The transverse-field Ising model on a vertex-sharing pair of tetrahedra, at Γ = 3

With Pauli matrices on 7 sites, H = C − Γ Σ Xᵢ and C = Σ J ZᵢZⱼ over 12 bonds:
J = −1 on 1–2, 1–3, 1–4, 2–3, 2–4, 3–4, 4–5, 4–6, 4–7, 5–6, 5–7, 6–7
Bound the lowest energy E₀.

Bounds are rounded outwards (lower ones down, upper ones up), and the values g(b) are rounded down before they are summed. Errors come from the printed bounds.

C is least, −12, in 2 configurations, such as all up. So −12 − 7×3 = −33 ≤ E₀ ≤ −21, the energy with every X = 1. Give each site half of its bonds' energy, of size at most ½Σ|J|. Xᵢ anticommutes with that, so E₀ ≥ −6×√(3² + 1.5²) − √(3² + 3²) ≥ −24.368.

No off-diagonal element is positive, so E₀ ≥ min Hψ/ψ over configurations, for any ψ > 0 (Barta). Take ψ = r^(C/2) with r = 0.839. If flipping site i raises C by 2bᵢ, then Hψ/ψ = Σ g(bᵢ) with g(b) = −b/2 − 3×0.839ᵇ, which is at least −4.047 at b = 6, −3.487 at 4, −3.272 at 3, −3.112 at 2, −3.017 at 1, −3 at 0, −3.076 at −1, −3.262 at −2, −3.58 at −3, −4.055 at −4, −5.602 at −6. The worst configuration at each value of C:
C | configurations | down spins of the worst | Hψ/ψ
−12 | 2 | {} | g(6) + 6g(3) ≥ −23.679
−6 | 16 | {1} | g(4) + 3g(3) + 2g(1) + g(−3) ≥ −22.917
−4 | 12 | {1,2} | 3g(3) + g(2) + 3g(−1) ≥ −22.156
0 | 32 | {4} | 6g(1) + g(−6) ≥ −23.704
2 | 48 | {1,4} | 3g(1) + 3g(−1) + g(−4) ≥ −22.334
4 | 18 | {1,4,5} | 6g(−1) + g(−2) ≥ −21.718
So Barta's bound is E₀ ≥ −23.704.

The eigenvector certifies −22.46370 ≤ E₀ ≤ −22.46369. It has mean X ≈ 0.90, and weight ≈ 0.15 on the 2 minima of C. Optimized Barta and Rayleigh bounds, with sizes counted after symmetry, and errors from that upper end relative to the 1.46369 that it gains below −21:
  log ψ ∝ C (1 parameter): −23.691 (84%) and −22.436 (1.9%)
  a weight per bond (2 parameters): −22.985 (36%) and −22.437 (1.8%)
  + ZᵢZⱼ at distance 2 (3 parameters): −22.700 (16%) and −22.4616 (0.14%)
  + any function of each bᵢ (8 parameters): −22.474 (0.70%) and −22.46367 (<0.01%)
Minimizing ⟨H⟩ subject only to ⟨O†O⟩ ≥ 0 needs no enumeration. It gives −22.582 (8.1%; 11 moments) with O spanned by 1 and single Paulis, −22.582 (8.1%; 19 moments) with bond ZZ too and −22.46378 (<0.01%; 62 moments, 0.1 s) with all bond strings.

The two simple lower bounds at other fields, each retuned:
Γ | anticommutation ≥ | r | Barta ≥ | E₀ ≤
0.25 | −12.14 | 0.53 | −12.23 | −12.06
1 | −13.98 | 0.683 | −14.02 | −13.09
10 | −71.12 | 0.949 | −70.63 | −70.33